The best order of 8 unequal parallel dipoles in a linear harmonic trap

8 classical particles move on the x axis: 6 of kind A (moment q = 1, trap energy 0.5x² + 0.1x), 1 of kind B (moment q = 1, trap energy 0.5x² − 0.1x) and 1 of kind C (moment q = 4, trap energy 2x² − 0.8x). A pair at distance r adds qq′/r³. Find the order in the ground state, and enclose its energy E₀.

Bounds, including the cost of other orders, are rounded outwards (lower ones down, upper ones up), and the closest rival's energy down and its slack up. Percentages come from the printed bounds.

In a fixed order each pair energy is convex in x′ − x, so it lies above its tangent at trial positions, a constant force 3qq′/r⁴. The particles then decouple. With G the net force on one from the others and the linear term, minimizing kx²/2 − Gx, where k = q, gives E ≥ E_trial − Σ (kx − G)²/(2k) for that whole order. Take AAAACAAB at −3.52, −2.52, −1.64, −0.8, 0.35, 1.52, 2.41, 3.42. For each later particle, a row gives the distance, the pair energy and the force on that particle.
A₁ | 1, 1, 3 | 1.88, 0.1505, 0.24 | 2.72, 0.04969, 0.055 | 3.87, 0.06901, 0.053 | 5.04, 0.00781, 0.005 | 5.93, 0.0048, 0.002 | 6.94, 0.00299, 0.001
A₂ | 0.88, 1.46741, 5.003 | 1.72, 0.19652, 0.343 | 2.87, 0.16921, 0.177 | 4.04, 0.01517, 0.011 | 4.93, 0.00835, 0.005 | 5.94, 0.00477, 0.002
A₃ | 0.84, 1.68718, 6.026 | 1.99, 0.50758, 0.765 | 3.16, 0.03169, 0.03 | 4.05, 0.01505, 0.011 | 5.06, 0.00772, 0.005
A₄ | 1.15, 2.63006, 6.861 | 2.32, 0.08008, 0.104 | 3.21, 0.03023, 0.028 | 4.22, 0.01331, 0.009
C₅ | 1.17, 2.49748, 6.404 | 2.06, 0.45757, 0.666 | 3.07, 0.13824, 0.135
A₆ | 0.89, 1.4185, 4.781 | 1.9, 0.14579, 0.23
A₇ | 1.01, 0.97059, 2.883
particle | G | kx | slack
A₁ | −3.456 | −3.52 | 0.0020
A₂ | −2.641 | −2.52 | 0.0073
A₃ | −1.694 | −1.64 | 0.0015
A₄ | −0.678 | −0.8 | 0.0074
C₅ | 1.451 | 1.4 | 0.00033
A₆ | 1.443 | 1.52 | 0.0030
A₇ | 2.51 | 2.41 | 0.0050
B₈ | 3.365 | 3.42 | 0.0015
The rows' pair energies sum to 1.2848 + 1.86143 + 2.24922 + 2.75368 + 3.09329 + 1.56429 + 0.97059, and the trap adds 20.11065. The minimum for AAAACAAB is therefore in [33.859, 33.888].

trial for AAAACAAB | lower | upper | gap/E₀
equal spacing 1 from −3.6, matched to the equilibrium | −34 | 36 | 207%
equilibrium rounded to 0.1 | 26.0 | 34.1 | 24%
equilibrium rounded to 0.01 | 33.859 | 33.888 | 0.086%
equilibrium rounded to 0.001 | 33.8862 | 33.8873 | 0.0032%

The closest rival, AAAACABA, taken at −3.516, −2.521, −1.638, −0.795, 0.355, 1.524, 2.417, 3.408, has the unbalanced forces −0.0025, 0.0147, −0.0326, 0.0255, 0.0028, −0.0043, 0.0006, −0.0033, so it can't go below its energy less its slack, 34.086 − 0.001 = 34.085. Certifying all 56 orders at their equilibria, in interval arithmetic, took 0.1 s. The table has the lowest 14 and the highest two.
rank | order | spacings | E, at least
1 | AAAACAAB | 1.00, 0.88, 0.84, 1.15, 1.17, 0.89, 1.01 | 33.8872
2 | AAAACABA | 1.00, 0.88, 0.84, 1.15, 1.17, 0.89, 0.99 | 34.086
3 | AAAAACAB | 0.99, 0.87, 0.82, 0.81, 1.13, 1.25, 1.03 | 34.208
4 | AAAACBAA | 1.00, 0.88, 0.84, 1.15, 1.17, 0.88, 0.99 | 34.264
5 | AAAAACBA | 0.99, 0.87, 0.82, 0.81, 1.13, 1.25, 1.01 | 34.412
6 | AAACAAAB | 1.01, 0.90, 1.19, 1.12, 0.83, 0.87, 0.99 | 34.616
7 | AAABCAAA | 1.00, 0.88, 0.84, 1.14, 1.16, 0.89, 0.99 | 34.727
8 | AAACAABA | 1.01, 0.90, 1.19, 1.12, 0.83, 0.87, 0.98 | 34.814
9 | AAAABCAA | 0.99, 0.87, 0.82, 0.81, 1.12, 1.24, 1.01 | 34.88
10 | AABACAAA | 1.00, 0.88, 0.84, 1.14, 1.16, 0.89, 0.99 | 34.89
11 | AAACABAA | 1.01, 0.90, 1.19, 1.12, 0.83, 0.87, 0.98 | 34.98
12 | AAABACAA | 0.99, 0.87, 0.83, 0.81, 1.13, 1.24, 1.01 | 35.04
13 | ABAACAAA | 1.00, 0.88, 0.84, 1.14, 1.16, 0.89, 0.99 | 35.07
14 | AAACBAAA | 1.01, 0.90, 1.19, 1.12, 0.83, 0.87, 0.98 | 35.15
55 | CABAAAAA | 1.10, 0.77, 0.76, 0.77, 0.79, 0.84, 0.96 | 44.21
56 | CBAAAAAA | 1.10, 0.77, 0.76, 0.77, 0.79, 0.84, 0.96 | 44.37
The first equilibrium's energy is at most 33.8873. So 33.8872 ≤ E₀ ≤ 33.8873, and the ground state is AAAACAAB. Any other order costs at least 0.19 more, about 0.56% of E₀.